A donor in a square quantum well in a strong magnetic field

A unit charge sits at the origin, and the electron is kept to −0.5 < z < 1.5 by hard walls, with no image forces. In effective atomic units the nonrelativistic electron has H = ½(p + A)² − 25 − 1/r, with A = 25(−y, x, 0), so B = 50, and the lowest Landau level is at 0. In the 3D continuum, enclose E, the second level with L_z = −3.

Bounds, including those on constants and percentages, are rounded outwards (lower ones down, upper ones up), as are the least and greatest depths. Gaps and percentages come from the printed numbers.

Binding is measured from the empty well's second level, ½π² ≈ 4.934802.

The Landau level n costs 50n. Let Vₙ(z) be the attraction's element between levels 0 and n. A unit charge at the origin has V₀ = 5·[(15 − 18ζ² + 12ζ⁴ − 8ζ⁶)g + 30ζ − 16ζ³ + 8ζ⁵]/48, with ζ = 5·|z| and g = √π exp(ζ²) erfc ζ. That peaks at (5/16)√(25π) ≤ 2.77, where (Vₙ/V₀)² = 1/16, 9/640 and 5/1024 for n = 1, 2, 3, and falls as 1/|z| − 0.08/|z|³. On n ≥ 1, a computed matrix norm gives 1/r ≤ 0.43n√B, so the attraction and E use at most 0.43/√50 + 4.9349/50 ≤ 0.16 of those levels' cost. Completing the square on them puts E between the second levels of the 1D wells V₀ and
  W = V₀ + Y/0.84,  Y = Σ Vₙχₙ over all n ≥ 1.
Freezing z gives χₙ = Vₙ/(50n), and Schur's test allows the smoothed χₙ = (50n + ½p_z²)⁻¹Vₙ, taken on the whole line. The table's Y is summed from unrounded Vₙ.
z | axial attraction | V₀ | V₁ | V₂ | frozen Y | smoothed Y
0 | ∞ | 2.77 | 0.692 | 0.33 | 0.011 | 0.0095
0.1 | 10.0 | 2.64 | 0.605 | 0.26 | 0.0082 | 0.0074
0.2 | 5.00 | 2.37 | 0.442 | 0.16 | 0.0042 | 0.0042
0.4 | 2.50 | 1.81 | 0.206 | 0.048 | 8.7e-4 | 9.8e-4
0.8 | 1.25 | 1.12 | 0.0530 | 0.0055 | 5.6e-5 | 6.4e-5

The nodes of u″ = −q²u, q² = 2(depth + ε), count the levels below ε. Take ε = 3.19 with the frozen W's greatest depth in each step, and ε = 3.37 with V₀'s least. Start from u(−0.5) = 0, and carry q and u′/u unrounded.
z | greatest | q | final u′/u | least | q | final u′/u
−0.5 to −0.29 | 2.11 | 3.26 | 4.00 | 1.58 | 3.15 | 4.05
−0.29 to −0.21 | 2.35 | 3.33 | 2.33 | 2.1 | 3.31 | 2.37
−0.21 to −0.14 | 2.56 | 3.39 | 1.29 | 2.33 | 3.38 | 1.33
−0.14 to −0.07 | 2.72 | 3.44 | 0.410 | 2.54 | 3.44 | 0.443
−0.07 to 0.05 | 2.79 | 3.46 | −1.06 | 2.7 | 3.48 | −1.05
0.05 to 0.14 | 2.75 | 3.45 | −2.40 | 2.54 | 3.44 | −2.38
0.14 to 0.22 | 2.56 | 3.39 | −4.16 | 2.3 | 3.37 | −4.11
0.22 to 0.4 | 2.32 | 3.32 | −43.8 | 1.8 | 3.22 | −37.4
0.4 to 0.6 | 1.81 | 3.16 | 5.04 (after a node) | 1.39 | 3.09 | 5.21 (after a node)
0.6 to 0.74 | 1.4 | 3.03 | 2.10 | 1.19 | 3.02 | 2.17
0.74 to 0.84 | 1.2 | 2.96 | 0.980 | 1.07 | 2.98 | 1.02
0.84 to 0.94 | 1.08 | 2.92 | 0.0919 | 0.979 | 2.95 | 0.115
0.94 to 1.05 | 0.983 | 2.89 | −0.849 | 0.889 | 2.92 | −0.844
1.05 to 1.19 | 0.893 | 2.86 | −2.35 | 0.795 | 2.89 | −2.38
1.19 to 1.5 | 0.798 | 2.82 | −5510 | 0.644 | 2.83 | 545 (after a node)
With 1 and 2 nodes, 3.19 ≤ E ≤ 3.37.

With fine steps, and χ₁ to χ_N smoothed and used in the trial f(z)(|0⟩ + Σχₙ|n⟩):
N | lower | upper | gap/binding | seconds
0 | 3.2665 | 3.2701 | 0.22% | 0.1
1 | 3.26686 | 3.26786 | 0.060% | 0.1
3 | 3.26689 | 3.26760 | 0.043% | 0.1
10 | 3.26689 | 3.26758 | 0.041% | 0.1
40 | 3.26689 | 3.26758 | 0.041% | 0.1
Relative gaps use the electron's binding energy at the best upper bound, 1.667222. The adiabatic approximation, which keeps V₀ alone, has its level between 3.26995 and 3.27001. So the fine steps account for a gap of at most 0.0036%, and that approximation misses between 0.14% and 0.19% of the binding.

The adiabatic state has ⟨V₀⟩ ≈ 1.61, ⟨z⟩ ≈ 0.55 and √⟨z²⟩ ≈ 0.760 (uncertified), and rms distance from the axis √(8/50) ≈ 0.400.

Varying L_z:
L_z | lower | upper
0 | 2.288 | 2.301
−1 | 2.8262 | 2.8288
−2 | 3.0949 | 3.0961
−3 | 3.26689 | 3.26758
−4 | 3.39048 | 3.39097
−5 | 3.48561 | 3.48597